Certified bond orders and charges of squaric acid in the Hubbard model

The molecule is C₄H₂O₄, with the SMILES O=C1C(O)=C(O)C1=O. Its eight heavy atoms, numbered in that order, have one π orbital each, and the eight bonds are 1–2–3–4, 5–6, 7–8, 2–7, 3–5 and 5–7. The Hamiltonian is H = −t Σ hᵢⱼ + Σ εᵢnᵢ + U Σ nᵢ↑nᵢ↓, where hᵢⱼ = Σσ (c†ᵢσ cⱼσ + h.c.) hops along a bond. Here t = 1 and U = 2, so energies are in units of t. The site energy εᵢ is −1 on oxygens 1 and 8, −3 on oxygens 4 and 6, and 0 elsewhere.

Consider the lowest state of this finite lattice model with 10 π electrons and total spin S = Sᶻ = 0, or the equal mixture if there are several. We bound its expectation values of 12 local operators X, such as h₁₂, n₄, n₂↑n₂↓ and S₁·S₂. A bond's order is ⟨hᵢⱼ⟩/2.

Bounds are rounded outwards (lower ones down, upper ones up). Ratios and percentages come from the printed numbers.

The Hückel levels are −3.496, −3.251, −2.220, −1.466, −0.780, 0.466, 0.496 and 2.251, so 10 free electrons close a shell below a gap of 1.246. Atom by atom, the frontier orbitals are (0.48, −0.11, −0.46, 0.21, −0.46, 0.21, −0.11, 0.48) at −0.780 and (0.28, −0.40, −0.49, 0.14, 0.49, −0.14, 0.40, −0.28) at 0.466. A Lanczos vector of spin 0 over 3136 determinants shows that the lowest singlet has ⟨H⟩ ≤ −15.6894, against −15.3029 for the best determinant found, a correlation energy of 0.3865. So that singlet's ⟨X⟩ lies between the least and greatest values over all moments that obey its ceiling on ⟨H⟩, make ⟨A†B⟩ a positive semidefinite matrix, and have ⟨A†Z⟩ = 0 for Z = Σnᵢ − 10 and the total Sᶻ and S⁺. They are also invariant under spin rotations and the symmetry (1↔8, 2↔7, 3↔5, 4↔6). A and B run over 1, cᵢσ, nᵢ, nᵢ↑nᵢ↓, cᵢ↑cᵢ↓ and the spins Sᵢ and the families below, together with adjoints, spin-rotated images and i ↔ j.

level | added | moments | ⟨H⟩ ≥ | room under the ceiling | room/correlation energy | seconds for all X
1 | nᵢ↓cᵢ↑ on the 8 atoms | 160 | −15.8929 | 0.2035 | 53% | 2.9
2 | Sᶻᵢcⱼ↑ + S⁻ᵢcⱼ↓ on the 8 bonds; Sᶻᵢcₖ↑ + S⁻ᵢcₖ↓ on the 10 pairs i, k two bonds apart | 606 | −15.7272 | 0.0378 | 9.8% | 23
3 | c†ᵢσ cⱼσ′ and cᵢσ cⱼσ′ on the 8 bonds; nᵢcⱼ↑ on the 8 bonds; c†ⱼ↓cᵢ↑cᵢ↓ on the 8 bonds | 1339 | −15.7011 | 0.0117 | 3.0% | 150
4 | stationarity conditions, ⟨[H, A†B]⟩ = 0, true of any eigenstate, for A and B of the form cᵢ↑ or nᵢ↓cᵢ↑ | 1339 | −15.6987 | 0.0093 | 2.4% | 130

Each end of each interval on ⟨X⟩ has its own verified certificate.

X | free electrons | level 1 | level 2 | level 3 | level 4 | symmetry-averaged trial state
h₁₂ | 1.361 | [1.15, 1.75] | [1.37, 1.63] | [1.440, 1.580] | [1.499, 1.534] | 1.518
h₂₃ | 0.899 | [0.41, 1.21] | [0.65, 0.98] | [0.719, 0.897] | [0.773, 0.833] | 0.806
h₂₇ | 0.729 | [0.11, 1.18] | [0.43, 0.88] | [0.527, 0.776] | [0.615, 0.678] | 0.647
h₃₄ | 0.625 | [0.33, 1.05] | [0.52, 0.82] | [0.5845, 0.7485] | [0.6492, 0.6785] | 0.6661
h₃₅ | 1.221 | [0.54, 1.61] | [1.00, 1.43] | [1.114, 1.350] | [1.205, 1.281] | 1.243
h₁₂ − h₂₇ | 0.632 | [0.08, 1.50] | [0.54, 1.14] | [0.690, 1.024] | [0.829, 0.910] | 0.871
n₂ | 0.721 | [0.70, 1.13] | [0.802, 0.976] | [0.8372, 0.9340] | [0.8770, 0.8919] | 0.8841
n₄ | 1.918 | [1.72, 1.98] | [1.832, 1.934] | [1.8598, 1.9158] | [1.8864, 1.8947] | 1.8901
n₂↑n₂↓ | 0.130 | [0.04, 0.27] | [0.094, 0.182] | [0.1126, 0.1618] | [0.1313, 0.1419] | 0.1370
n₄↑n₄↓ | 0.920 | [0.72, 0.98] | [0.834, 0.934] | [0.8621, 0.9168] | [0.8881, 0.8961] | 0.8917
S₁·S₂ | −0.174 | [−0.59, 0.59] | [−0.397, −0.264] | [−0.3693, −0.2972] | [−0.3447, −0.3252] | −0.3343
S₃·S₄ | −0.037 | [−0.33, 0.33] | [−0.079, −0.017] | [−0.0586, −0.0290] | [−0.0471, −0.0382] | −0.0433

Level 1 proves that bond 1–2 has a higher order than 2–7. Level 2 proves that the interaction lowers ⟨S₁·S₂⟩ and that atom 2 has a positive π charge. Subtracting level 4's intervals of h₁₂ and h₂₇ would give [0.821, 0.919], 1.21 times as wide as bounding the difference itself. Stationarity narrows the intervals by 66% for h₂₃ up to 85% for n₄↑n₄↓.

A worse trial state raises the ceiling. At level 3 the interval for h₂₇ then grows like this:

ceiling raised by | room | interval | width/√room
0 | 0.0117 | [0.527, 0.776] | 2.3
0.01 | 0.0217 | [0.482, 0.821] | 2.3
0.03 | 0.0417 | [0.415, 0.884] | 2.3
0.2 | 0.2117 | [0.113, 1.161] | 2.3

From the first row to the third, the width goes as the room to the power 0.50, near the ½ expected if the least energy at fixed ⟨X⟩ is quadratic in ⟨X⟩.